Casimir bounds for spins 1/2 on an 8-site fragment of the face-centred cubic lattice

All 8 sites have spin s = 1/2. H = Σ J Sᵢ·Sⱼ over 15 bonds:
J = 2 on 1–6, 2–4, 6–8
J = 1 on 1–3, 1–5, 1–7, 2–6, 3–5, 3–6, 3–8, 4–6, 5–7, 5–8, 6–7, 7–8
Bound E₀, the lowest of its 256 energies, by splitting H into solvable pieces.

Bounds are rounded outwards (lower ones down, upper ones up). Gaps, the slack and its shares come from the printed numbers.

If H is a sum of pieces, E₀ is at least the sum of their lowest eigenvalues. S(A) sums the spins on the sites A, so S(A)² = Σ s(s+1) + 2Σ Sᵢ·Sⱼ. Two such spins of sizes a and b, coupled to c (written a ⊗ b → c), have S(A)·S(B) = [c(c+1) − a(a+1) − b(b+1)]/2. Images are under the 8 symmetries generated by (3 7), (1 8) and (2 4).

Minimizing each bond, E₀ ≥ −12×(1/2)×(1/2 + 1) − 3×2×(1/2)×(1/2 + 1) = −13.5. That would need S₆·S(1,2,3,4,7,8) = −6×0.75 = −4.5, below its minimum −2.

A star is a site with some of its neighbours. A linear program shares the couplings among stars:
  S₁·S(3,5,6,7) ≥ −(1/2)×(2 + 1) = −1.5; likewise S₈·S(3,5,6,7)
  S₆·S(1,3,7,8) ≥ −(1/2)×(2 + 1) = −1.5
  S₂·S(4,6) ≥ −(1/2)×(1 + 1) = −1; likewise S₄·S(2,6)
  S₅·S(3,7) ≥ −(1/2)×(1 + 1) = −1
Pairs in several pieces get their full J: 2×1 = 2 on 1–6, 2–4 (and pairs equivalent by symmetry). So E₀ ≥ −2×1.5 − 1.5 − 2×1 − 1 = −7.5. No weights do better: ⟨Sᵢ·Sⱼ⟩ = −0.375 on 1–3, 1–7, 3–8, 7–8; −0.25 on 1–5, 2–6, 3–6, 4–6, 5–8, 6–7; −0.5 on 1–6, 3–5, 5–7, 6–8; −0.75 on 2–4 obeys all such inequalities at this energy. But it makes S(2,4,6)² = 2.25 + 2×(−0.75 − 2×0.25) = −0.25, below its minimum 0.75.

Adding triangles:
  0.25 S(1,3,5)² ≥ 0.25×(1/2)×(3/2) = 0.1875; likewise S(1,5,7)², S(3,5,8)² and S(5,7,8)²
  0.25 S(1,3,6)² ≥ 0.25×(1/2)×(3/2) = 0.1875; likewise S(1,6,7)², S(3,6,8)² and S(6,7,8)²
  0.5 S(2,4,6)² ≥ 0.5×(1/2)×(3/2) = 0.375
  S₆·S(1,8) ≥ −(1/2)×(1 + 1) = −1
  S₂·S₄ ≥ −(1/2)×(1/2 + 1) = −0.75
Pairs in several pieces get their full J: 2×0.5 = 1 on 1–3, 1–5, 3–5, 3–6; 1 + 2×0.5 = 2 on 1–6; 2×1 = 2 on 2–4 (and pairs equivalent by symmetry). Subtract the squares' s(s+1) terms, 7.5×0.75 = 5.625. So E₀ ≥ 4×0.1875 + 4×0.1875 + 0.375 − 1 − 0.75 − 5.625 = −5.5. Bicliques such as S(1,8)·S(3,5,6,7) gain nothing.

S(A)², S(B)² and S(A)·S(B) commute, so mixed pieces are solvable too, bonded or not:
  (1/6) S(1,3,5,7,8)² ≥ (1/6)×(1/2)×(3/2) = 1/8
  S₆·S(1,3,8) + (1/6) S(1,3,8)² is least at 1/2 ⊗ 3/2 → 1: (−5/4) + (1/6)×(15/4) = −5/8 [2 images]
  (1/6) S(1,3,5)² ≥ (1/6)×(1/2)×(3/2) = 1/8; likewise S(1,5,7)², S(3,5,8)² and S(5,7,8)²
  (1/2) S(2,4,6)² ≥ (1/2)×(1/2)×(3/2) = 3/8
  −S₁·S₈ ≥ −(1/2)×(1/2) = −1/4
  S₂·S₄ ≥ −(1/2)×(1/2 + 1) = −3/4
  −(1/3) S₃·S₇ ≥ −(1/3)×(1/2)×(1/2) = −1/12
Pairs in several pieces get their full J: 3×1/3 = 1 on 1–3, 1–5, 3–5; 2×1 = 2 on 1–6, 2–4; 3×1/3 − 1 = 0 on 1–8; 1/3 − 1/3 = 0 on 3–7 (and pairs equivalent by symmetry). Subtract the squares' s(s+1) terms, (16/3)×(3/4) = 4. So E₀ ≥ 1/8 − 2×5/8 + 4×1/8 + 3/8 − 1/4 − 3/4 − 1/12 − 4 = −16/3.

Any state's mean energy bounds E₀ from above. A collinear state with 2, 5, 6 down frustrates 1–3, 1–7, 2–6, 3–8, 7–8 and gives −3×0.5 − 7×0.25 + 5×0.25 = −2. In a coupled state Sᵢ acts as gᵢS(A) (projection theorem), with g = 1 at first. Joining A to B adds the energy K times the product S(A)·S(B), where K = Σ J gᵢgⱼ over the bonds between them:
  Align S(1,8) to 1: g = 1/2.
  Align S(3,7) to 1: g = 1/2.
  S₂ with S₄, 1/2 ⊗ 1/2 → 0: product (0 − 0.75 − 0.75)/2 = −0.75, K = 2, energy −1.5.
  S(3,7) with S₅, 1 ⊗ 1/2 → 1/2: product (0.75 − 2 − 0.75)/2 = −1, K = 2×1×(1/2) = 1, energy −1; g scales by (2 − 1)/0.75 = 4/3 and −1/3.
  S(3,5,7) with S₆, 1/2 ⊗ 1/2 → 1: product (2 − 0.75 − 0.75)/2 = 0.25, K = 2×1×(2/3) = 4/3, energy 1/3; g scales by 1/2 and 1/2.
  S(1,8) with S(3,5,6,7), 1 ⊗ 1 → 0: product (0 − 2 − 2)/2 = −2, K = 4×1×(1/3)×(1/2) + 2×1×(−1/6)×(1/2) + 2×2×(1/2)×(1/2) = 1.5, energy −3.
So E₀ ≤ −1.5 − 1 + 1/3 − 3 = −31/6, with S = 0.

method | certified E₀ | relative gap to −5.28077
15 bonds | ≥ −13.5000 | 156%
+ 114 stars | ≥ −7.5000 | 42%
+ 9 triangles | ≥ −5.5000 | 4.2%
+ 30 bicliques | ≥ −5.5000 | 4.2%
11 pieces as above | ≥ −5.3334 | 1.0%
SDP, ⟨O†O⟩ ≥ 0 for O linear in the spins (13 moments, <0.1 s) | ≥ −7.2966 | 38%
SDP, O quadratic (70 moments, <0.1 s) | ≥ −5.28078 | <0.001%
collinear | ≤ −2.0000 | 62%
coupled | ≤ −5.1666 | 2.2%
diagonalization (blocks ≤ 28, <0.1 s) | −5.28078 to −5.28077 | 0

Uncertified ⟨Sᵢ·Sⱼ⟩, averaged over images, in the ground state (coupled state in brackets): −0.284 (−0.333) on 1–3, 0.027 (0.167) on 1–5, −0.458 (−0.500) on 1–6, −0.750 (−0.750) on 2–4, 0.000 (0.000) on 2–6, −0.458 (−0.500) on 3–5, 0.027 (0.167) on 3–6. The last split's slack, −5.28077 + 5.3334 = 0.05263, divides among its pieces by how far their means in that state (from unrounded correlations) exceed their minima:
piece | mean | minimum | share with images
(1/6) S(1,3,5)² | 0.13635 | 0.125 | 86%
S₆·S(1,3,8) + (1/6) S(1,3,8)² | −0.6214 | −0.625 | 14%
(1/6) S(1,3,5,7,8)² | 0.125 | 0.125 | 0%
0.5 S(2,4,6)² | 0.375 | 0.375 | 0%
−S₁·S₈ | −0.25 | −0.25 | 0%
S₂·S₄ | −0.75 | −0.75 | 0%
−(1/3) S₃·S₇ | −1/12 | −1/12 | 0%

Diagonalization finds S = 0 for the ground state. It puts other total spins, led by 1, above −4.5001, so at least 0.78067 higher.